Random pinning in a harmonic simple cubic lattice: the zero-point energy

Atoms of mass 1 on the infinite simple cubic lattice have one displacement x each. A site has 6 neighbours. A bond costs ½K(x_i − x_j)², with K = 1, and each site has a tether ½x². Independently, with probability 1/3, each tether has its stiffness multiplied by 9.
Bound the quantum ground-state energy per atom, e, with ħ = 1.

Bounds and ranges, including those in percent, are rounded outwards (lower ends down, upper ends up). Gaps and other percentages come from the printed bounds.

Let ξ = 1 or 9 be the factor on a tether's stiffness, so that ξ_k = ⟨ξᵏ⟩ = 11/3, 83/3, 731/3, 6563/3. With D the force-constant matrix in mass-weighted coordinates, e = ½ tr √D per atom. This is 1.300033 to 1.300034 if every ξ = 1, and 1.929895 to 1.929896 if every ξ = 9. It is jointly concave in the ξ's and, as a trace norm, jointly convex in their square roots. By Jensen's inequality, the uniform crystal with ξ = 11/3 gives e ≤ 1.5414, and that with ξ = 25/9 = ⟨√ξ⟩² gives e ≥ 1.4659. Raising one ξ lowers D^(−1/2), and with it the slope of e in any other, so e is also concave in the probability. Two pure domains thus give e ≥ 2/3 × 1.300033 + 1/3 × 1.929895 ≥ 1.5099.

At most μ₀ = 1 mode per atom can have ω > 0. The moments μ_k = tr Dᵏ per atom are sums over closed walks on the atoms. Staying has the weight (6 + ξ)/m, and stepping along a bond −K/m. Using one tether j times brings a factor ξ_j:
μ₁ = 6 + ξ₁ = 29/3
μ₂ = 42 + 12ξ₁ + ξ₂ = 341/3
μ₃ = 324 + 126ξ₁ + 18ξ₂ + ξ₃ = 4583/3
μ₄ = 2682 + 1296ξ₁ + 240ξ₂ + 12ξ₁² + 24ξ₃ + ξ₄ = 22271

Now 2e sums ω over the modes, and μ_k sums ω²ᵏ. By Hölder's inequality, e ≤ ½√(μ₀μ₁) ≤ 1.5546 and e ≥ ½√(μ₁³/μ₂) ≥ 1.4095. Polynomials that are nonnegative for ω ≥ 0 and have no odd power beyond ω, summed over the modes, do better:
(ω − 3)²(ω − 4)²(ω² + 14ω + 61) = ω⁶ − 62ω⁴ + 2245ω² − 8232ω + 8784 ≥ 0, so 16464e ≤ 8784μ₀ + 2245μ₁ − 62μ₂ + μ₃, or e ≤ 1.5164.
ω(ω − 3)²(ω − 4)²(61ω³ + 854ω² + 4309ω + 8232) = 61ω⁸ − 3194ω⁶ + 64621ω⁴ − 762480ω² + 1185408ω ≥ 0, so 2370816e ≥ 762480μ₁ − 64621μ₂ + 3194μ₃ − 61μ₄, or e ≥ 1.4957.

Such polynomials with n double roots need the moments up to μ_2n, and the best roots are Gauss nodes. The moments are exact, from an expansion in the fluctuations of ξ with the listed number of terms.
n | μ_2n/μ_(2n−1) | terms | e ≥ | e ≤ | gap/upper bound | seconds from n − 1 to n
2 | 14.6 | 38 | 1.5012 | 1.5138 | 0.83% | 0.002
3 | 15.7 | 154 | 1.50923 | 1.51180 | 0.17% | 0.004
4 | 16.2 | 596 | 1.51105 | 1.51154 | 0.032% | 0.007
5 | 16.5 | 2260 | 1.511384 | 1.511500 | 0.0077% | 0.02
6 | 16.8 | 8445 | 1.511467 | 1.511494 | 0.0018% | 0.06
7 | 16.9 | 31226 | 1.511485 | 1.511493 | 0.00053% | 0.2
In all, 1.511485 ≤ e ≤ 1.511493.

The random mixture lies 0.099% to 0.100% above two pure domains. At other probabilities, with n = 9:
probability | μ₁ | μ₂ | e ≥ | e ≤ | excess over domains
0.1 | 7.8 | 72.6 | 1.363660 | 1.363663 | 0.046% to 0.048%
0.25 | 9 | 99 | 1.458790 | 1.458791 | 0.088% to 0.089%
0.5 | 11 | 143 | 1.616603 | 1.616604 | 0.101% to 0.102%
0.75 | 13 | 187 | 1.773608 | 1.773609 | 0.066% to 0.067%
0.9 | 14.2 | 213.4 | 1.867462 | 1.867463 | 0.029% to 0.030%